Do 3pπ and 4dσ cross in CB¹⁰⁺?

An electron in ℝ³ has H = −½Δ − 6/r_A − 5/r_B in atomic units, with A and B fixed R apart. In ξ = (r_A+r_B)/R and η = (r_B−r_A)/R, the level 3pπ has axial angular momentum m = 1, one node in ξ and no node in η, and 4dσ has m = 0, one node in ξ and 2 nodes in η (the names are those of the united atom). Are their energies E(R) ever equal?

Bounds are rounded outwards (lower ones down, upper ones up). The column "apart by at least" and the percentage come from the printed bounds.

3pπ starts from charge 11's 3p as −121/18 + (242/27)R². At large R, 3pπ becomes A's n = 3 parabolic state with n₁ = 1, n₂ = 0, at −2. There it is about −2 − 5/R + 15/(4R²).
4dσ starts from charge 11's 4d as −121/32 − (121/112)R². 2sσ, 3pσ and 4dσ never cross, so at large R they end at −9/2 (n = 2 on A), −25/8 (n = 2 on B) and −2 (n = 3 on A), 4dσ with parabolic numbers n₁ = 1, n₂ = 1. There it is about −2 − 5/R.
These series put 3pπ lower at small R and 4dσ lower at large R.

With E = −2p²/R², 2r_Ar_B(H−E) is the sum of X = −∂(ξ²−1)∂ + m²/(ξ²−1) + p²(ξ²−1) − 11Rξ on ξ > 1 and Y = −∂(1−η²)∂ + m²/(1−η²) + p²(1−η²) − Rη on |η| < 1. 3pπ pairs X's second eigenvalue α with Y's lowest β, and 4dσ the second with the third. As α + β grows with p and vanishes at the level, a level is above a trial energy exactly when its α + β > 0 there. On Laguerre and Legendre series, X and Y are diagonal plus a sum of squares. Dropping the squares beyond a cut gives exact floors under α and β, and zeroing the coefficients beyond it gives ceilings.
At R = 1 and p = 1.55, 3pπ has α ≤ −4.04 and β ≤ 3.83, so α + β ≤ −0.21; 4dσ has α ≥ −7.0 and β ≥ 7.2, so α + β ≥ 0.2. So 3pπ < −2(1.55/1)² < 4dσ.
At R = 1.5 and p = 2.25, 3pπ has α ≥ −4.7 and β ≥ 5.7, so α + β ≥ 1; 4dσ has α ≤ −8.93 and β ≤ 8.71, so α + β ≤ −0.22. So 4dσ < −2(2.25/1.5)² < 3pπ.
Hence they cross between 1 and 1.5. At 1.5, cuts at N Laguerre and L Legendre terms give:
N | L | 4dσ | 3pπ | apart by at least | time
3 | 4 | [−5.05, −4.52] | [−4.28, −4.26] | 0.24 | 5 ms
3 | 6 | [−4.581, −4.564] | [−4.266, −4.264] | 0.298 | 5 ms

Bisecting [1, 1.5], with cuts that enclose each level to 1/30 of their difference before rounding:
R | 3pπ | 4dσ | lower | N, L (each the larger of the two levels')
1.2 | [−4.605, −4.604] | [−4.684, −4.681] | 4dσ | 4, 6
1.1 | [−4.736, −4.735] | [−4.695, −4.693] | 3pπ | 4, 6
1.15 | [−4.669, −4.668] | [−4.690, −4.689] | 4dσ | 4, 7
1.12 | [−4.709, −4.708] | [−4.693, −4.692] | 3pπ | 4, 7
1.14 | [−4.6819, −4.6816] | [−4.6908, −4.6906] | 4dσ | 4, 7
1.13 | [−4.6951, −4.6950] | [−4.6918, −4.6916] | 3pπ | 4, 7
1.135 | [−4.6885, −4.6883] | [−4.6913, −4.6911] | 4dσ | 4, 7
1.132 | [−4.69237, −4.69235] | [−4.69150, −4.69148] | 3pπ | 5, 7
A crossing lies in [1.132, 1.135], a range of 0.27%. The product RE falls as R grows, by the virial theorem, so the energy there is between 1.135×(−4.6884)/1.132 ≥ −4.701 and 1.132×(−4.6923)/1.135 ≤ −4.679, using long cuts for 3pπ's floor at 1.135 and its ceiling at 1.132.

There, uncertified, 3pπ has kinetic energy 3.19, ⟨ξ⟩ = 2.12 and ⟨η⟩ = 0.15 in its eigenfunctions of X and Y, and 4dσ has 4.59, 1.89 and −0.02, so the slopes differ by 1.40/1.13 ≈ 1.2.

Since RE falls, on a stretch [x, y] the difference 3pπ − 4dσ is at least (y × 3pπ's floor at y − x × 4dσ's ceiling at x)/y:
on [2.62, 3], (2.62×3.87 − 3×3.33)/3 ≥ 0.0498;
on [2.27, 2.62], (2.27×4.09 − 2.62×3.49)/2.62 ≥ 0.0536;
on [1.98, 2.27], (1.98×4.28 − 2.27×3.67)/2.27 ≥ 0.0632;
on [1.76, 1.98], (1.76×4.42 − 1.98×3.86)/1.98 ≥ 0.0688;
on [1.6, 1.76], (1.6×4.51 − 1.76×4.03)/1.76 ≥ 0.0700;
on [1.5, 1.6], (1.5×4.56 − 1.6×4.17)/1.6 ≥ 0.105.
That excludes a crossing from 1.5 to 3.